A metal ion with 7 nuclei, in a field

An electron spin 1/2 has H = 30 Sᶻ + Σ A S·I (model values, MHz) with 1 × ⁵⁹Co (I = 7/2, A = 5) and 6 × ¹⁹F (I = 1/2, A = 3). Bound the lowest energy E at M = Sᶻ + Σ Iᶻ = −3, 0 and 3.

Bounds are rounded outwards (lower ones down, upper ones up), and the pieces' minima and the coefficients in Hψ/ψ are rounded down. Gains and percentages come from the printed bounds.

A star of bonds has no sign problem, so by Perron–Frobenius each group's total spin K is maximal in the lowest state, K = (7/2, 3). Give each a piece A S·K + βSᶻ − μm, with m = Sᶻ + Kᶻ. These sum to H − μM if Σβ = 30 + μ, and then E ≥ μM + the sum of their minima. Their lower Breit–Rabi levels are −A/4 − μm − ½√(A²(K+½)² + 2Aβm + β²), or AK/2 ± β/2 − μm in the stretched states m = ±(K+½). With μ = 0, β = (19, 11) gives E ≥ −19.492 − 10.704 = −30.196 at every M.

Barta's bound is E ≥ min Hψ/ψ for any ψ > 0, with the off-diagonal elements made negative. View a group as 2K qubits with n up, and take ψ = Π zⁿ. To the diagonal energy, flip-flops add −Σ|A|z(2K − n)/2 with the electron up, and −Σ|A|n/(2z) with it down.

M = −3. The basis state Sᶻ = −1/2, Kᶻ = (1/2, −3) gives E ≤ −(30 + 5×1/2 − 3×3)/2 = −11.75. With μ = −1.7 the minima are:
  A = 5, β = 16.3, at m = −1: −1.25 − 1.7 − ½√(20² − 163 + 16.3²) ≥ −14.161
  A = 3, β = 12, at m = −3/2: −0.75 − 2.55 − ½√(10.5² − 108 + 12²) ≥ −9.347
So E ≥ −14.161 − 9.347 + 5.1 = −18.408. With z = (1.33, 0.52), Hψ/ψ is at least:
  electron up, Σn = 3: −26.205 + 5.825n₁ + 2.28n₂, least at (0, 3): −19.365
  electron down, Σn = 4: −1.75 − 4.38n₁ − 4.385n₂, least at (0, 4): −19.29
So E ≥ −19.365 by Barta. Diagonalizing 9 states certifies [−17.2162, −17.2161], with ⟨Kᶻ⟩ ≈ (−0.59, −2.11).

M = 0. The basis state Sᶻ = −1/2, Kᶻ = (7/2, −3) gives E ≤ −(30 + 5×7/2 − 3×3)/2 = −19.25. With μ = −1.4 the minima are:
  A = 5, β = 15, at m = 1: −1.25 + 1.4 − ½√(20² + 150 + 15²) ≥ −13.770
  A = 3, β = 13.6, at m = −1/2: −0.75 − 0.7 − ½√(10.5² − 40.8 + 13.6²) ≥ −9.426
So E ≥ −13.770 − 9.426 = −23.196. With z = (2.17, 1), Hψ/ψ is at least:
  electron up, Σn = 6: −45.225 + 7.925n₁ + 3n₂, least at (0, 6): −27.225
  electron down, Σn = 7: −1.75 − 3.653n₁ − 3n₂, least at (7, 0): −27.321
So E ≥ −27.321 by Barta. Diagonalizing 14 states certifies [−22.2192, −22.2191], with ⟨Kᶻ⟩ ≈ (1.34, −0.96).

M = 3. The basis state Sᶻ = −1/2, Kᶻ = (7/2, 0) gives E ≤ −(30 + 5×7/2)/2 = −23.75. With μ = −1.2 the minima are:
  A = 5, β = 14.8, at m = 2: −1.25 + 2.4 − ½√(20² + 296 + 14.8²) ≥ −13.975
  A = 3, β = 14, at m = 1/2: −0.75 + 0.6 − ½√(10.5² + 42 + 14²) ≥ −9.481
So E ≥ −13.975 − 9.481 − 3.6 = −27.056. With z = (4.6, 8.4), Hψ/ψ is at least:
  electron up, Σn = 9: −154.35 + 14n₁ + 14.1n₂, least at (7, 2): −28.15
  electron down, Σn = 10: −1.75 − 3.044n₁ − 1.679n₂, least at (7, 3): −28.095
So E ≥ −28.15 by Barta. Diagonalizing 9 states certifies [−26.0745, −26.0744], with ⟨Kᶻ⟩ ≈ (2.62, 0.82).

Each bound's distance from the upper end of E's enclosure, relative to that end's gain below the basis state. The last two bounds optimize a log ψ that is quadratic in the n's:
M | gain | pieces | Barta | quadratic, lower | quadratic, upper
−3 | 5.4661 | 22% | 39% | −17.231 (0.27%) | −17.2160 (<0.01%)
0 | 2.9691 | 33% | 172% | −22.36 (4.7%) | −22.2174 (0.057%)
3 | 2.3244 | 42% | 89% | −26.28 (8.8%) | −26.0707 (0.16%)